The electron repulsion of H₂NAl from density matrices under an energy cap

H₂NAl is planar (yz), with N–Al in that order along the twofold axis z. It has N–H = 1.02 Å, N–Al = 1.81 Å and ∠HNAl = 126°. Ĥ is the Coulomb Hamiltonian of 6 electrons (16 more are frozen) in 8 orbitals: 6a₁² 2b₁² 7a₁² of Hartree–Fock (RHF) in cc-pVDZ, and the 5 virtual combinations closest to the STO-3G space. Its rounded integrals define a finite-basis problem, not the continuum one. Energies are in mEh, with totals counted from E(RHF) = −297.544 Eh. The Fock levels are 6a₁ −573 (62% on N), 2b₁ −387 (92% on N), 7a₁ −297 (89% on Al), 3b₂ 204 (97% on Al), 3b₁ 233 (92% on Al), 8a₁ 468 (59% on Al), 4b₂ 657 (55% on H) and 9a₁ 661 (42% on H). Percentages are uncertified weights of orbitals on sets of like atoms and, below, of vectors in excitations i → a of the RHF determinant (only the largest are listed).

ψ is the lowest of 328 ¹A₁ states (in C₂v), and A is the electron repulsion, Σ1/r_ij over pairs of the 6 active electrons (in Eh). Operators are projected on these states. Enclose ⟨A⟩ in ψ by semidefinite programs over the 352 elements of the one- and two-electron density matrices, given the electron number N, the spin S and an upper bound U on the energy. Bounds are rounded outwards. Widths are taken from the printed bounds; other table entries, intermediate steps and diagnostics use unrounded values.

On the ¹A₁ states, verified factorizations give A₋ = 3.91 ≤ A ≤ A₊ = 8.94. Every state has ⟨O†O⟩ ≥ 0 for O ~ aa (D), a†a† (Q) and a†a (G), and ⟨O†O + OO†⟩ ≥ 0 for aaa (T1) and a†aa (T2). For O ~ a†a that keep its spin and spatial symmetry, the eigenstate ψ also obeys 8 Brillouin equations ⟨[Ĥ, O]⟩ = 0 (B) and, being the lowest, stability, ⟨[O†, [Ĥ, O]]⟩ ≥ 0 (St). So ⟨A⟩ lies between the extremes of A over all density matrices that pass these tests and have ⟨Ĥ⟩ ≤ U; no gap is needed. With U = −34.80, from full CI, verified dual solutions give these intervals, whose widths are in units of 0.0681, the distance from RHF's 5.2630 to the uncertified true 5.1949:
conditions | largest block | seconds | energy ≥ | ⟨A⟩ | width
D and occupations ≤ 2 | 16 | 0.51 | −1235 | [2.82, 5.83] | 44
DQ | 16 | 0.63 | −270 | [3.22, 5.43] | 32
DQG | 24 | 1.4 | −41.8 | [5.06, 5.29] | 3.4
DQG + B | 24 | 1.4 | −41.8 | [5.122, 5.220] | 1.4
DQG + T1 + T2 | 160 | 32 | −34.95 | [5.178, 5.211] | 0.48
DQG + T1 + T2 + B | 160 | 35 | −34.95 | [5.188, 5.201] | 0.19

B removes 57% of the DQG width. It cannot raise the energy bound, since the relaxed set is closed under orbital rotations. T1 and T2 take the distance from that bound to U from 7 to 0.15, for which a square-root law predicts a width of 0.23×√(0.15/7) ≈ 0.034; it is 0.033. Keeping occupations between 0 and 2, DQG + B gives [5.06, 5.23] without D, [5.10, 5.23] without Q and [3.26, 5.24] without G.

On states of this N and S, with the squares O†O sorted by O's spin, the DQG certificates read, with rounded multipliers, A − 5.06 ⪰ 0.00799(U − Ĥ) + squares, whose mean in ψ includes 58% from singlet G, 14% from singlet D and 13% from triplet G; and 5.29 − A ⪰ 0.00839(U − Ĥ) + squares, whose mean in ψ includes 61% from singlet G, 19% from triplet G and 10% from singlet D. DQG's extreme one-electron density matrices (uncertified) differ most in:
element | at the minimum | in ψ | at the maximum
2b₁–3b₁ | 0.155 | 0.050 | −0.024
6a₁–9a₁ | 0.059 | 0.003 | −0.053
7a₁–8a₁ | −0.007 | 0.026 | 0.088
7a₁–9a₁ | −0.033 | 0.005 | 0.048
The minimum has |⟨[Ĥ, O]⟩| = 140 for the rotation of 6a₁ into 9a₁, and a violated doublet T2 condition, led by a†(7a₁) a(7a₁) a(3b₁). The maximum has |⟨[Ĥ, O]⟩| = 140 for the rotation of 6a₁ into 9a₁, and a violated doublet T2 condition, led by a†(7a₁) a(7a₁) a(3b₁).

Looser caps give these intervals, beside the extremes over genuine states under the same cap:
cap U | all ¹A₁ states (uncertified) | DQG | DQG + B | DQG + B + St
none | – | [3.87, 8.94] | [4.04, 8.06] | [4.19, 6.18]
0 (RHF) | [4.95, 5.45] | [4.90, 5.47] | [5.04, 5.29] | [5.04, 5.29]
−33.6 (CISD) | [5.149, 5.241] | [5.05, 5.30] | [5.11, 5.23] | [5.11, 5.23]
−34.80 (full CI) | [5.1915, 5.1982] | [5.06, 5.29] | [5.122, 5.220] | [5.122, 5.220]

Under the RHF cap, DQG + B gives a narrower interval than perfect knowledge of which density matrices belong to states would. With no cap, B and St leave 39% of DQG's interval, and B alone 79%. The RHF value, 5.26298, is first excluded by DQG + B, and DQG + T1 + T2 + B proves that correlation in this space lowers ⟨A⟩ by 0.061 to 0.075 Eh.